Frustrating spins 1/2 on a trivalent cage of 2 triangles, 4 quadrilaterals and 2 heptagons

All 12 sites have spin s = 1/2. H = Σ J Sᵢ·Sⱼ over 18 bonds:
J = 4 on 1–3, 2–3, 4–5, 4–6, 7–12, 8–9, 9–10, 11–12
J = −1 on 1–11, 2–10, 3–4, 5–8, 6–7, 9–12
J = x on 1–2, 5–6, 7–8, 10–11
As x rises from 0, bound the first point x* at which the ground state's total spin changes.

Bounds are rounded outwards (lower ones down, upper ones up), and the intercepts and slopes of the states' lines are rounded up. Percentages come from the printed bounds.

Write H = A + xB. For x ≤ 0, Lieb–Mattis applies to the sublattices {1,2,5,6,7,8,10,11} and {3,4,9,12}, of spins 8×1/2 = 4 and 4×1/2 = 2, so S = 2. Let E be the lowest energy with S = 2, and F that of the other 6 sectors. Certified diagonalization (<0.1 s) gives, at x = 0:
S | multiplets | energy ≥ | slope ⟨B⟩ ≤
0 | 132 | −15.991 | −0.144
1 | 297 | −16.093 | −0.149
2 | 275 | −16.609 | 0.777
3 | 154 | −11.067 | 0.894
4 | 54 | −5.361 | 0.973
5 | 11 | 0.499 | 1.001
The one sector left out has energy ≥ 6.499.

Split B into solvable pieces:
  S₁·S₂ ≥ −(1/2)×(1/2 + 1) = −0.75; likewise S₅·S₆
  S₇·S₈ ≥ −(1/2)×(1/2 + 1) = −0.75; likewise S₁₀·S₁₁
So B ≥ −2×0.75 − 2×0.75 = −3. By Weyl, F ≥ −16.093 − 3x while E's state at x = 0 gives E ≤ −16.608 + 0.777x, so x* ≥ 0.515/3.777 ≥ 0.136.

E and F are concave, so they lie above their chords and below their states' lines ⟨A⟩ + x⟨B⟩. The spin holds while one of E's lines is under F's chords, and has changed once one of F's lines is under E's chords. A coarse scan first finds the spin changed at x = 1, so start there.
x = 1: E ≥ −15.868 with line −16.564 + 0.697x, and F ≥ −16.273 (S = 1) with line −16.062 − 0.209x.
  −16.608 + 0.777x minus F's chord is −0.515 at 0 and 0.442 at 1, so x* ≥ 1×0.515/0.957 ≥ 0.538.
  −16.062 − 0.209x minus E's chord is 0.547 at 0 and −0.403 at 1, so x* ≤ 1×0.547/0.95 ≤ 0.576.
x = 0.55: E ≥ −16.192 with line −16.596 + 0.738x, and F ≥ −16.184 (S = 1) with line −16.083 − 0.182x.
  [0, 0.55] is safe: at worst, at 0.55, −16.190 < −16.184.
  −16.596 + 0.738x minus F's chord is −0.0061 at 0.55 and 0.415 at 1, so x* ≥ 0.55 + 0.45×0.0061/0.4211 ≥ 0.5565.
  −16.083 − 0.182x minus E's chord is 0.0089 at 0.55 and −0.397 at 1, so x* ≤ 0.55 + 0.45×0.0089/0.4059 ≤ 0.5599.
x = 0.562: E ≥ −16.1823 with line −16.5963 + 0.737x, and F ≥ −16.1861 (S = 1) with line −16.0829 − 0.1833x.
  −16.5963 + 0.737x minus F's chord is −0.00695 at 0.55 and 0.003994 at 0.562, so x* ≥ 0.55 + 0.012×0.00695/0.010944 ≥ 0.5576.
  −16.0829 − 0.1833x minus E's chord is 0.008285 at 0.55 and −0.0036146 at 0.562, so x* ≤ 0.55 + 0.012×0.008285/0.0118996 ≤ 0.5584.

So 0.5576 ≤ x* ≤ 0.5584. The width is 0.14% of the lower end, and Weyl's bound reached 24% of that end. To first order in x, S = 1 would cross at (−16.093 + 16.609)/(0.777 + 0.149) ≈ 0.557. Classical spins start to cant near 0.757. Further diagonalization finds a ground state with S = 1 at x = 0.56, 1, 1.5, 2, 3, 5 and 10.